Five s and d bosons between the U(5) and SU(3) limits: the lowest L = 4 level

In the interacting boson model of a nucleus, five bosons occupy one s and five d states. With n_d the number of d bosons, d̃_m = (−1)^m d_(−m) and T_k = [d† × d̃] coupled to rank k,
H = 10 n_d − Q·Q, Q = d†s + s†d̃ − (√7/2) T₂,
in units of the quadrupole strength. Bound E, the lowest energy with angular momentum L = 4.

After allowing for any numerical error, bounds are rounded outwards (lower ones down, upper ones up), and gaps come from the printed numbers. In the pair matrices, diagonal elements are rounded down, and the others away from zero.

Q is a generator of SU(3), and Q·Q = C/2 − 3L(L + 1)/8, with the Casimir C = λ² + μ² + λμ + 3λ + 3μ. So at L = 4, H = f − 0.5 C, with f = 10 n_d + 7.5, and E is at least the sum of the parts' minima. This L needs n_d ≥ 2, so f ≥ 27.5. With C ≤ 10·13 (at λ = 10, μ = 0), E ≥ 27.5 − 65 ≥ −37.50.

H is also a sum over 10 pairs, once one-body terms are shared among 4 partners. On the pair states (s², d²) of spin 0, (sd, d²) of spin 2 and d² of spin 4, the pair Hamiltonian, rounded so that its lowest eigenvalues can only fall, is [−2.5, −4.4722; −4.4722, 0.125], [−1.4375, 3.7417; 3.7417, 4.375] and 2.625, with lowest eigenvalues ≥ −5.8484, −3.2691 and 2.625. So E ≥ 10·(−5.8484) ≥ −58.49. Fixing ⟨L·L⟩ = 20 gives −31.52. That optimum is no state, since its unrounded moments give ⟨|d†s − s†d̃|²⟩ ≈ −6.4.

Squares of one-body operators can't be negative, so they can be subtracted from H first, as can any multiple of L·L − 20, which vanishes in this sector. The best choice, rounded, is O₁†·O₁ + 0.61 (L·L − 20), with O₁ = −0.3 d†s + 0.5 s†d̃. The pair matrices become [−1.505, −3.8014; −3.8014, 6.71], [−1.6475, 3.7417; 3.7417, 7.3] and −2.99, with lowest eigenvalues ≥ −2.9942, −3.006 and −2.99. So E ≥ 10·(−3.006) ≥ −30.06. Unrounded, the bound is −29.91. Reoptimized, it falls to −31.52 without the squares of rank 2, while any other one kind can be left out to these digits.

The lowest L = 4 states of the three symmetry limits, and diagonalization (16 states), give upper bounds. The relaxations' moments are uncertified.
source | bound on E | ⟨n_d⟩ | ⟨n_d²⟩ | ⟨Q·Q⟩
U(5) vibrator | ≤ −13.49 | 2.00 | 4.00 | 33.50
O(6) γ-soft rotor | ≤ −17.24 | 2.50 | 7.00 | 42.25
SU(3) rotor | ≤ −24.16 | 3.33 | 12.06 | 57.50
diagonalization | ≤ −27.47 | 2.71 | 8.07 | 54.55
with squares (40 ms) | ≥ −29.91 | 2.14 | 8.60 | 51.33
pairs and L·L (20 ms) | ≥ −31.52 | 1.95 | 9.74 | 50.99
So −29.91 ≤ E ≤ −27.47, with the lower bound from the unrounded squares, which aren't printed. Relative to the quadrupole energy 54.55, the gaps are 18% for the separate Casimirs, 7.4% for pairs with ⟨L·L⟩ fixed and 4.5% with squares. Those last two fix only the mean of L·L, and mixing 2/11 of the true L = 10 level into the L = 0 one meets that at the energy (2/11)·26.25 + (9/11)·(−41.45) ≈ −29.14, which no positivity condition could exclude.

Two lower bounds and the upper bound, for even L up to 8:
L | Casimirs | with squares | E ≤
0 | −65.00 | −42.04 | −41.45
2 | −52.75 | −38.41 | −36.87
4 | −37.50 | −29.91 | −27.47
6 | −19.25 | −16.52 | −13.66
8 | 2.00 | 1.86 | 4.31
E(2) − E(0) lies between 3.04 and 5.17, and the ratio [E(4) − E(0)]/[E(2) − E(0)] between 2.34 and 4.60, which excludes a harmonic vibrator's 2.